The Neumann gap of a polyomino of 21 squares

· A B · · ·
· · C · · D
E F G H I J
K L M N O P
Q R S · · ·
T · U · · ·

With ∂ψ/∂n = 0 on the boundary of these 21 unit squares, the continuum −∇² has λ₁ = 0. Bound λ₂. How good are the upper bounds from its area and moments?

Bounds are rounded outwards (lower ones down, upper ones up). Widths and ratios come from the printed bounds.

Let m be the mean of ψ on a square. Over adjacent pairs, Σ(m − m′)² ≤ ∫|∇ψ|², and the variance within the squares is at most ∫|∇ψ|²/π². Adding the variances between and within them gives 1/λ₂ ≤ 1/a + 1/π², where a is the gap of the squares' graph Laplacian.

Dropping KL, LM, MN, NO, OP, QR and RS leaves a tree. Join every pair of squares by its path. By Cauchy–Schwarz, 21/a is at most the largest total length of the paths through one link.

link | smaller side | sizes | each side's summed distances to it | total length
FG | EFKLQRT | 7, 14 | 13, 31 | 7×14 + 14×13 + 7×31 = 497
GH | DHIJNOP | 7, 14 | 12, 32 | 7×14 + 14×12 + 7×32 = 490
HI | DIJOP | 5, 16 | 6, 47 | 5×16 + 16×6 + 5×47 = 411
EF | EKQT | 4, 17 | 6, 48 | 4×17 + 17×6 + 4×48 = 362
EK | KQT | 3, 18 | 3, 65 | 3×18 + 18×3 + 3×65 = 303
IJ | DJP | 3, 18 | 2, 64 | 3×18 + 18×2 + 3×64 = 282
CG | ABC | 3, 18 | 3, 45 | 3×18 + 18×3 + 3×45 = 243
GM | MSU | 3, 18 | 3, 45 | 3×18 + 18×3 + 3×45 = 243
KQ | QT | 2, 19 | 1, 83 | 2×19 + 19×1 + 2×83 = 223
BC | AB | 2, 19 | 1, 63 | 2×19 + 19×1 + 2×63 = 183
MS | SU | 2, 19 | 1, 63 | 2×19 + 19×1 + 2×63 = 183
FL | LR | 2, 19 | 1, 55 | 2×19 + 19×1 + 2×55 = 167
QT | T | 1, 20 | 0, 102 | 20 + 102 = 122
DJ | D | 1, 20 | 0, 83 | 20 + 83 = 103
JP | P | 1, 20 | 0, 83 | 20 + 83 = 103
AB | A | 1, 20 | 0, 82 | 20 + 82 = 102
SU | U | 1, 20 | 0, 82 | 20 + 82 = 102
LR | R | 1, 20 | 0, 74 | 20 + 74 = 94
IO | O | 1, 20 | 0, 68 | 20 + 68 = 88
HN | N | 1, 20 | 0, 57 | 20 + 57 = 77

So a ≥ 3/71 and λ₂ ≥ 0.0420. The full Laplacian has the diagonal (1, 2, 2, 1, 2, 3, 4, 3, 3, 3, 3, 4, 4, 3, 3, 2, 3, 3, 3, 1, 1). With 0.164 taken off it, the pivots are 0.836, 0.640, 0.273, 0.836, 1.84, 2.29, −0.262, 6.65, 2.69, 1.27, 2.24, 3.15, 5.24, 2.60, 1.89, 0.105, 2.21, 1.70, 1.96, 0.127, 0.055. Only G's is negative, so a > 0.164 and λ₂ ≥ 0.161. From above, try a bilinear ψ with these corner values:

  ·  −4  −4  −3   ·   ·   ·
  ·  −4  −3  −3   ·  23  23
−10  −8  −4   1  11  19  22
−10  −9  −5   2  10  17  20
−12 −10  −7  −1  10  17  19
−13 −12  −8  −8   ·   ·   ·
−14 −14  −9  −9   ·   ·   ·

Summed from A to U, ∫|∇ψ|² = (4 + 4 + 76 + 60 + 16 + 102 + 220 + 490 + 352 + 78 + 28 + 88 + 292 + 564 + 294 + 40 + 28 + 88 + 186 + 16 + 6)/6 = 1516/3, ∫ψ² = (508 + 382 + 214 + 17058 + 3088 + 1572 + 190 + 1540 + 7486 + 13728 + 3796 + 2206 + 418 + 1272 + 6708 + 12010 + 4984 + 3124 + 1380 + 6328 + 2604)/36 = 22649/9 and ∫ψ = 5/2. Without its mean, ψ gives λ₂ ≤ 0.201. On triangles of diameter h, Crouzeix–Raviart elements with Liu's correction, and conforming linear ones, give these lower and upper bounds:

h | edges | lower | upper | width/upper | time
1 | 141 | 0.174 | 0.201 | 13% | 9 ms
1/2 | 534 | 0.181 | 0.192 | 5.7% | 20 ms
1/4 | 2076 | 0.1845 | 0.1886 | 2.2% | 50 ms
1/8 | 8184 | 0.1857 | 0.1873 | 0.85% | 0.4 s (also bounding λ₃ to λ₆)

From the picture's lower left corner, the centroid is (37/14, 41/14), the variances of x and y are 1633/588 and 1145/588, and their covariance is 82/147. So 2x + y, less its mean, gives λ₂ ≤ 0.328, which is 1.8 times the table's 0.1873. The disc of equal area (Szegő–Weinberger) gives 1.8412²π/21 ≤ 0.508, or 2.7 times.